Proving the ground-state spin of a dimer of σ-, π- and δ-bonded ions with five electrons as the hopping varies

The cluster has eight orbitals and five electrons, with model parameters in eV:
- ions A and B: orbitals σ, π, π′ and δ at ε = 0, with σ raised by 0.3; U = 1.5, J = 0.3
Each atom has Σ εᵢnᵢ + U Σ nᵢ↑nᵢ↓, plus Kanamori's (U − 5J/2)nᵢnⱼ − 2J Sᵢ·Sⱼ + J(c†ᵢ↑c†ᵢ↓cⱼ↓cⱼ↑ + h.c.) for each pair of its orbitals. The hopping −t Σσ (c†ᵢσ cⱼσ + h.c.) has t = 1.2 for A(σ)–B(σ); t = 0.6 for A(π)–B(π) and A(π′)–B(π′); t = 0.15 for A(δ)–B(δ).

Let H(λ) be this Hamiltonian with every hopping multiplied by λ. E(S) is the finite model's lowest energy with five electrons and total spin S. Which spin is lowest at each point of 0.6 ≤ λ ≤ 1.2?

Lower bounds are rounded down, intervals where the spin is proved are rounded inwards, and those that contain a crossing outwards. Percentages come from the printed intervals.

Values on a grid prove nothing in between, but each E is a minimum of functions linear in λ, and so is concave. It therefore lies above the chord through any two lower bounds, between their points, and below the straight line ⟨H(λ)⟩ of any one trial state, whose slope is that state's hopping energy per unit λ. The lower bounds below come from verified Cholesky factorizations (the numbers of multiplets are 1008 for S = 1/2 and 56 for S = 5/2; 1.9 s in all), and the lines from the lowest state at each point, rounded upwards.

λ | E(1/2) ≥ | line above E(1/2) | E(5/2) ≥ | line above E(5/2) | other spins ≥
0.6 | 1.7074 | 3.2616 − 2.5901λ | 1.4540 | 2.8203 − 2.277λ | 1.6524
0.87 | 0.8319 | 4.0394 − 3.6866λ | 0.8315 | 2.8567 − 2.3277λ | 0.8332
0.9 | 0.7209 | 4.0635 − 3.7138λ | 0.7616 | 2.86 − 2.3314λ | 0.7299
1.2 | −0.4238 | 4.2507 − 3.8953λ | 0.0579 | 2.8861 − 2.3566λ | −0.3234

The lines above E(1/2) from λ = 0.9 and 1.2 meet at λ ≈ 1.031405, at a height of 0.2331. The nearest rival chord, under the other spins, is at 0.2685 there and clears both ends too, so S = 1/2 on that whole interval. Between λ = 0.6 and 0.87, the chord under the other spins minus the line 2.8203 − 2.277λ above E(5/2) goes from 0.1983 to −0.00611, which gives S = 5/2 from 0.6 up to 0.861. The points were chosen one at a time, each near the middle of a long stretch that was still open. Using every interval's chords and the lines from its two ends, they decide this much:

point added | proved | share of the range left open
0.6 and 1.2 | S = 5/2 on (0.6, 0.795); S = 1/2 on (1.034, 1.2) | 40%
0.9 | S = 5/2 on (0.6, 0.857); S = 1/2 on (0.887, 1.2) | 5.0%
0.87 | S = 5/2 on (0.6, 0.87021); S = 1/2 on (0.87042, 1.2) | 0.035%

The sextet and the doublet cross somewhere in 0.87021 ≤ λ ≤ 0.87042. At λ = 0.87 their lines' slopes are −2.3277 and −3.6866, so raising λ favours the doublet.